Ising chain, with J₁, J₂, K and h

An infinite chain has spins σ = ±1. The energy is the sum over i of w = J₁σᵢ₋₁σᵢ + J₂σᵢ₋₂σᵢ + Kσᵢ₋₃σᵢ₋₁σᵢ − hσᵢ. Bound the least energy per site, E₀, over all sequences, for (J₁, J₂, K, h) = (5, 3, 2, 3), (−1, 2, −2, 1) and (2, 3, 2, 2).

A sequence is a walk v → v′ on 8 states, the last three symbols, and w(x) is the cost of appending x. For any function u, u(v′) − u(v) telescopes, so E₀ ≥ min [w + u(v′) − u(v)] over all steps. Any cycle's mean cost is an upper bound, and the best u reaches the minimum mean cycle.

For (5, 3, 2, 3), no step is cheaper than appending + to +−−, so E₀ ≥ −5 − 3 − 2 − 3 = −13. Howard's policy iteration chooses one step p from each state, at first the cheapest. It keeps the best cycle, reroutes the states that miss it, and solves u(v) = w − (cycle mean) + u(v′) along p. The next round takes the steps of least w + u(v′). The table gives each round's p, after rerouting, and its u.

v | w(+) | w(−) | p₁ | u₁ | p₂ | u₂ | p₃ | u₃ | p₄ | u₄
+++ | 7 | −7 | − | −10 | − | −4 | − | −4 | − | −3
++− | −7 | 7 | + | −5 | − | 0 | − | 0 | + | 0
+−+ | 1 | −1 | − | 0 | + | 4 | − | −2 | − | 3
+−− | −13 | 13 | + | −18 | + | −10 | + | −10 | + | −7
−++ | 3 | −3 | − | −6 | − | 0 | − | 0 | − | 1
−+− | −3 | 3 | + | −1 | − | −4 | − | −4 | − | 0
−−+ | −3 | 3 | + | −7 | + | 0 | + | 0 | + | 2
−−− | −9 | 9 | + | −14 | + | −6 | + | −6 | + | −3

Gaps are relative to the full range of the energy per site, from the minimum to the maximum mean cycle, 13.
Round 1: repeating (−+) gives E₀ ≤ −2. The worst step, −+− → +−−, gives E₀ ≥ 3 − 18 + 1 = −14, a gap of 92%.
Round 2: repeating (−++−) gives E₀ ≤ −3. The worst step, +−+ → −+−, gives E₀ ≥ −1 − 4 − 4 = −9, a gap of 46%.
Round 3: repeating (−++−) gives E₀ ≤ −3. The worst step, ++− → +−+, gives E₀ ≥ −7 − 2 = −9, a gap of 46%.
Round 4: repeating (+−−++−) gives E₀ ≤ −4. Take u = u₄. Then no excess Δ = w + u(v′) − u(v) + 4 is negative:

v | u | Δ(+) | Δ(−)
+++ | −3 | 11 | 0
++− | 0 | 0 | 4
+−+ | 3 | 3 | 0
+−− | −7 | 0 | 21
−++ | 1 | 3 | 0
−+− | 0 | 4 | 0
−−+ | 2 | 0 | 5
−−− | −3 | 0 | 13

Δ vanishes along +−− → −−+ → −++ → ++− → +−+ → −+− → +−−, which repeats (++−+−−), so E₀ = (−J₁ − J₂ − 2K)/3 = −4. No other cycle ties. A cheapest fault, …(++−+−−) +++−+−− (++−+−−)…, pays 3 on −++ → +++. Now vary K alone. As E₀ is concave, certificates at the crossings and limits (not shown) prove the whole table.

a ground state | E₀ | range
(++−−−+−) | (7K − 5)/7 | K ≤ −41/7
(++−−+−) | (2K − 8)/3 | −41/7 ≤ K ≤ −3
(++−) | (K − 11)/3 | −3 ≤ K ≤ 1
(++−+−−) | (−8 − 2K)/3 | 1 ≤ K ≤ 23/7
(+++−+−−) | (−11 − 7K)/7 | K ≥ 23/7

For (−1, 2, −2, 1), no step is cheaper than appending + to +−+, so E₀ ≥ −1 − 2 − 2 − 1 = −6.

v | w(+) | w(−) | p₁ | u₁ | p₂ | u₂ | p₃ | u₃
+++ | −2 | 2 | + | 0 | + | 0 | − | 22/5
++− | 4 | −4 | − | 4 | − | 2 | − | 0
+−+ | −6 | 6 | + | 0 | + | 0 | + | −16/5
+−− | 0 | 0 | + | 6 | − | 4 | − | 8/5
−++ | 2 | −2 | + | 4 | + | 4 | − | 2/5
−+− | 0 | 0 | + | 2 | + | 2 | + | −4/5
−−+ | −2 | 2 | + | 4 | + | 4 | + | 4/5
−−− | −4 | 4 | + | 2 | + | 2 | + | −4/5

Gaps are relative to the full range, 32/5.
Round 1: repeating (+) gives E₀ ≤ −2. The worst step, +−− → −−−, gives E₀ ≥ 2 − 6 = −4, a gap of 31%.
Round 2: repeating (+) gives E₀ ≤ −2. The worst step, −++ → ++−, gives E₀ ≥ −2 + 2 − 4 = −4, a gap of 31%.
Round 3: repeating (−−++−) gives E₀ ≤ −12/5. Take u = u₃. Then no excess Δ = w + u(v′) − u(v) + 12/5 is negative:

v | u | Δ(+) | Δ(−)
+++ | 22/5 | 2/5 | 0
++− | 0 | 16/5 | 0
+−+ | −16/5 | 0 | 54/5
+−− | 8/5 | 8/5 | 0
−++ | 2/5 | 42/5 | 0
−+− | −4/5 | 0 | 24/5
−−+ | 4/5 | 0 | 14/5
−−− | −4/5 | 0 | 32/5

Δ vanishes along −−− → −−+ → −++ → ++− → +−− → −−−, which repeats (++−−−), so E₀ = (J₁ − 3J₂ + 3K + h)/5 = −12/5. No other cycle ties. A cheapest fault, …(++−−−) ++−−++−−− (++−−−)…, pays 8/5 on +−− → −−+. Now vary K alone.

a ground state | E₀ | range
(+) | K | K ≤ −3
(++−−−) | (3K − 6)/5 | −3 ≤ K ≤ −4/3
(++−−) | −2 | −4/3 ≤ K ≤ 2/3
(+++−−) | (−8 − 3K)/5 | 2/3 ≤ K ≤ 23/7
(+++−+−−) | (−2 − 7K)/7 | K ≥ 23/7

For (2, 3, 2, 2), no step is cheaper than appending + to +−−, so E₀ ≥ −2 − 3 − 2 − 2 = −9.

v | w(+) | w(−) | p₁ | u₁ | p₂ | u₂
+++ | 5 | −5 | − | −10/3 | − | 0
++− | −3 | 3 | + | 0 | − | 2
+−+ | −1 | 1 | + | 4/3 | − | 2
+−− | −9 | 9 | + | −10 | + | −4
−++ | 1 | −1 | − | 2/3 | + | 4
−+− | 1 | −1 | − | −28/3 | − | −2
−−+ | −5 | 5 | + | −8/3 | + | 2
−−− | −5 | 5 | + | −6 | + | 0

Gaps are relative to the full range, 8.
Round 1: repeating (++−) gives E₀ ≤ −5/3. The worst step, +−+ → −+−, gives E₀ ≥ 1 − 28/3 − 4/3 = −29/3, a gap of 100%.
Round 2: repeating (−−+++) gives E₀ ≤ −3. Take u = u₂. Then no excess Δ = w + u(v′) − u(v) + 3 is negative:

v | u | Δ(+) | Δ(−)
+++ | 0 | 8 | 0
++− | 2 | 0 | 0
+−+ | 2 | 4 | 0
+−− | −4 | 0 | 16
−++ | 4 | 0 | 0
−+− | −2 | 8 | 0
−−+ | 2 | 0 | 4
−−− | 0 | 0 | 8

Δ vanishes along +−− → −−+ → −++ → ++− → +−−, which repeats (++−−), so E₀ = −J₂ = −3. Other cycles, such as (+++−−) and (++−+−−), have no excess either. In all, 9 steps on 7 states lie on such cycles. The largest eigenvalue of their adjacency matrix is the root 1.2965 of x⁷ − x³ − x² − x − 1, whose logarithm, 0.260, is the residual entropy per site. Now vary h ≥ 0 alone.

a ground state | E₀ | range
(++−−) | −3 | 0 ≤ h ≤ 2
(+++−−) | (−13 − h)/5 | 2 ≤ h ≤ 16/3
(+++−) | (−2 − h)/2 | 16/3 ≤ h ≤ 16
(+) | 7 − h | h ≥ 16